Quantum energy of scalar vibrations on the king's-move lattice at T = 1/10

The infinite king's-move lattice has a site at each integer (r₁,r₂). Bonds join sites that differ by (1,0), (0,1), (1,−1) or (1,1). Each site has one displacement u, with mass 1 and a pinning energy (1/2)u². Bonds have energy ½κ(u − u′)², with κ = 1 on every bond. With ħ and Boltzmann's constant 1, bound W, the excess of the quantum over the classical mean energy per mode.

Bounds are rounded outwards (lower ones down, upper ones up), and the gaps between them come from the printed numbers.

W is the mean of g = T(y coth y − 1), y = 5√x, over the eigenvalues x = ω² of D, the matrix of force constants. As a sum of 2Tx/(x + ν²) over Matsubara frequencies ν, g(x) has derivatives of alternating sign. The largest absolute row sum of D is 17, so x ≤ 17, and pinning gives x ≥ 1.

Summing the squares in a row of Dᵏ gives the diagonal of D²ᵏ.
D²: 9² + 8×1² = 89; D⁴: 89² + 4×16² + 4×14² + 4×3² + 8×2² + 4×1² = 9801; D⁶: 921² + 4×216² + 4×162² + 4×69² + 8×42² + 4×21² + 4×7² + 8×6² + 8×3² + 4×1² = 1175321; D⁸: 9801² + 4×2784² + 4×1776² + 4×1150² + 8×640² + 4×340² + 4×204² + 8×176² + 8×80² + 4×24² + 4×19² + 8×16² + 8×10² + 8×4² + 4×1² = 149180329.

For k = 0, 1, …, the moments mₖ = ⟨xᵏ⟩ begin 1, 9, 89, 921, 9801, 106449, 1175321, 13160121. The means of (17 − x)xᵏ begin 8, 64, 592, 5856, 60168, 634312. Those of (x − 1)xᵏ begin 8, 80, 832, 8880, 96648, 1068872, and with both factors 56, 528, 5264, 54312.

A Gauss, Radau or Lobatto rule replaces the spectrum by a few weighted nodes with the same moments up to order K, fixing none, one or both ends of x's range as nodes. The others are the roots of a polynomial that is orthogonal under the weight which vanishes at those ends. The rule integrates a Hermite interpolant of g, whose remainder has one sign, so rules with a node at 1 give lower bounds and the others upper bounds.
K = 1: Lobatto gives (1/2) g(1) + (1/2) g(17) ≈ 0.2000 + 0.9808, so W ≥ 1.180.
   Gauss gives g(9), so W ≤ 1.401.
K = 2: Radau gives (1/9) g(1) + (8/9) g(10) ≈ 0.044 + 1.317, so W ≥ 1.361.
   Radau gives (8/9) g(8) + (1/9) g(17) ≈ 1.1682 + 0.2180, so W ≤ 1.387.
K = 3: Lobatto gives (5/59) g(1) + 0.87752 g(66/7) + (2/53) g(17) ≈ 0.0339 + 1.2595 + 0.0740, so W ≥ 1.3674.
   Gauss, from the roots of x² − 15x + 46, gives 0.26574 g((15 − √41)/2) + 0.73426 g((15 + √41)/2) ≈ 0.2489 + 1.1276, so W ≤ 1.3765.
K = 4: Radau, from the roots of 2x² − 35x + 142, gives (5/109) g(1) + 0.3487 g((35 − √89)/4) + 0.60543 g((35 + √89)/4) ≈ 0.01835 + 0.40591 + 0.94839, so W ≥ 1.3726.
   Radau, from the roots of x² − 14x + 38, gives 0.20981 g(7 − √11) + 0.77895 g(7 + √11) + (1/89) g(17) ≈ 0.1804 + 1.1731 + 0.0220, so W ≤ 1.3755.
K = 5: Lobatto, from the roots of 50x² − 819x + 3022, gives (85/2253) g(1) + 0.276724 g(5.61394) + 0.68104 g(10.766) + (16/3549) g(17) ≈ 0.01509 + 0.30016 + 1.04920 + 0.00884, so W ≥ 1.3732.
   Gauss, from the roots of 2x³ − 45x² + 297x − 510, gives 0.12256 g(2.6674) + 0.447141 g(8.26265) + 0.430296 g(11.5699) ≈ 0.08783 + 0.59794 + 0.68879, so W ≤ 1.3746.
K = 6: Radau, from the roots of 160x³ − 4006x² + 30865x − 69626, gives 0.02382 g(1) + 0.154976 g(4.00339) + 0.51222 g(9.1350) + 0.308983 g(11.8991) ≈ 0.00953 + 0.13954 + 0.72285 + 0.50202, so W ≥ 1.37394.
   Radau, from the roots of 170x³ − 3622x² + 22403x − 35636, gives 0.1058887 g(2.44866) + 0.3638936 g(7.61442) + 0.5286990 g(11.2428) + 0.001518699 g(17) ≈ 0.07226 + 0.46568 + 0.83350 + 0.00298, so W ≤ 1.37442.

Gaps are relative to the last row's midpoint, W ≈ 1.37, and some odd K are skipped.
K | W ≥ | W ≤ | gap/W
6 | 1.37394 | 1.37442 | 0.035%
7 | 1.37402 | 1.37425 | 0.017%
8 | 1.374133 | 1.374226 | 0.0068%
10 | 1.374168 | 1.374190 | 0.0016%
12 | 1.3741763 | 1.3741812 | 0.00036%
14 | 1.3741780 | 1.3741793 | 9.5×10⁻⁵%
These rules and 20 exact moments took 0.07 s. The Wigner–Kirkwood series begins 15/2 − 2225/18 + 191875/63 − 1134375/14 ≈ −78097, with growing terms. Over a range of T, K = 8 gives:
T | W ≥ | W ≤
2/5 | 1.079190 | 1.079194
1/5 | 1.274265 | 1.274321
1/10 | 1.374133 | 1.374226
1/20 | 1.424133 | 1.424226
1/40 | 1.449133 | 1.449226

The derivatives of √x and ln x alternate too, so the K = 14 rules put the zero-point energy per mode at 1.4741777 ≤ ⟨ω⟩/2 ≤ 1.4741790. Applied to T ln(2 sinh y), which includes the classical T ln(ω/T), they give the whole free energy per mode, 1.4741777 ≤ f ≤ 1.4741790.